Thermal correlation of the spin-½ XYZ model on the kagome lattice at T = 40

The infinite kagome lattice has sites A, B and C in each cell (x,y). The bonds are A–B, A–B(−1,0), A–C, A–C(0,−1), B–C, B–C(1,−1) and their translates, where a bare letter means cell 0. Each site has Pauli matrices X, Y, Z, and H is the sum of XᵢXⱼ + 2 YᵢYⱼ + 4 ZᵢZⱼ over bonds. Bound ⟨Z₁Z₂⟩, where spin 1 is on A and spin 2 is on B, in any equilibrium state at temperature T = 40 that has all of H's symmetries.

Bounds are rounded outwards (lower ones down, upper ones up), unless marked "about". Gaps come from the printed numbers.

In equilibrium no local operator a can lower the free energy, which gives the energy–entropy balance ⟨a†[H,a]⟩/T ≥ ⟨a†a⟩ ln(⟨a†a⟩/⟨aa†⟩). The right side is convex, and so at least its tangent (1 + t)⟨a†a⟩ − c⟨aa†⟩ whenever c ≥ eᵗ.

Number the nearby sites 3 = B(−1,0), 4 = C, 5 = C(0,−1), 6 = A(1,0), 7 = C(1,−1). Then [H, X₁] = −4iZ₁Y₂ + 8iY₁Z₂ − 4iZ₁Y₃ + 8iY₁Z₃ − 4iZ₁Y₄ + 8iY₁Z₄ − 4iZ₁Y₅ + 8iY₁Z₅ and [H, Z₁] = −2iY₁X₂ + 4iX₁Y₂ − 2iY₁X₃ + 4iX₁Y₃ − 2iY₁X₄ + 4iX₁Y₄ − 2iY₁X₅ + 4iX₁Y₅, and so on. Symmetry, with complex conjugation, reduces the averages needed below to m₁ = ⟨Z₁Z₂⟩, m₂ = ⟨X₁X₂⟩, m₃ = ⟨Y₁Y₂⟩, m₄ = ⟨Z₂Z₃⟩, m₅ = ⟨Z₂Z₅⟩, m₆ = ⟨Y₂Y₃⟩, m₇ = ⟨Y₂Y₅⟩, m₈ = ⟨X₂X₃⟩ and m₉ = ⟨X₂X₅⟩. Each inequality is scaled to whole numbers.

For a lower bound:
The positive operator (1 + Z₂Z₄)(1 + Z₁Z₄) gives 1 + 3m₁ ≥ 0.
So m₁ ≥ −1/3.

For an upper bound:
a = X₁X₂ + Y₁Y₂ has ⟨a†a⟩ = 2 − 2m₁, ⟨aa†⟩ = 2 − 2m₁ and ⟨a†[H,a]⟩ = −64m₁ − 12m₂ − 24m₃ + 32m₄ + 32m₅, and with t = 0, c = 1 gives −16m₁ − 3m₂ − 6m₃ + 8m₄ + 8m₅ ≥ 0.
a = −iY₂ + Z₁X₂ has ⟨a†a⟩ = 2 + 2m₁, ⟨aa†⟩ = 2 − 2m₁ and ⟨a†[H,a]⟩ = −16 − 80m₁ − 16m₂ − 20m₃ − 16m₄ − 16m₅, and with t = 0, c = 1 gives −4 − 60m₁ − 4m₂ − 5m₃ − 4m₄ − 4m₅ ≥ 0.
a = −iY₂ + X₁Z₂ − iY₁ + Z₁X₂ has ⟨a†a⟩ = 4 + 4m₁ − 4m₂ + 4m₃, ⟨aa†⟩ = 4 − 4m₁ + 4m₂ + 4m₃ and ⟨a†[H,a]⟩ = −24 − 152m₁ + 8m₂ − 88m₃ − 32m₄ − 32m₅ − 16m₆ − 16m₇ + 8m₈ + 8m₉, and with t = 0, c = 1 gives −3 − 59m₁ + 41m₂ − 11m₃ − 4m₄ − 4m₅ − 2m₆ − 2m₇ + m₈ + m₉ ≥ 0.
a = X₂ + X₁ − iY₁Z₂ − iZ₁Y₂ has ⟨a†a⟩ = 4 + 4m₁ + 4m₂ − 4m₃, ⟨aa†⟩ = 4 − 4m₁ + 4m₂ + 4m₃ and ⟨a†[H,a]⟩ = −16 − 144m₁ − 48m₂ − 16m₃ − 32m₄ − 32m₅ + 16m₆ + 16m₇ − 8m₈ − 8m₉, and with t = 1/8, c = 17/15 gives −11 − 379m₁ − 35m₂ + 259m₃ − 24m₄ − 24m₅ + 12m₆ + 12m₇ − 6m₈ − 6m₉ ≥ 0.
Added with weights 16, 22, 4, 1, these make −111 − 2191m₁ − 7m₂ + 9m₃ + 4m₆ + 4m₇ − 2m₈ − 2m₉ ≥ 0. As no m exceeds 1 in size, m₁ ≤ −83/2191, about −0.038.

Imposing this for every a on k connected sites, at 12 equally spaced t up to ±0.55, with stationarity and positive density matrices on k + 1 sites, is a semidefinite program. Gaps are relative to the size of a 14-site cluster's uncertified −0.090.
k | shapes of k sites | unknown averages | m₁ ≥ | m₁ ≤ | gap | time
1 | 1 | 3 | −1.000 | 0.145 | 1272% | 0.08 s
2 | 1 | 9 | −0.225 | −0.052 | 192% | 0.1 s
3 | 3 | 90 | −0.112 | −0.066 | 51% | 4 s

At k = 3, the range is [−0.334, 0.998] without the balance inequalities, [−0.179, −0.066] with only the negative t, [−0.112, −0.060] with only the positive t, and [−0.115, −0.065] with four t up to ±0.45. Leaving out stationarity changes neither end by as much as 0.001. At other temperatures, with the t spaced to suit, it is [−0.026, −0.022] at T = 160, [−0.054, −0.040] at T = 80, [−0.221, −0.090] at T = 20 and [−0.327, −0.098] at T = 10.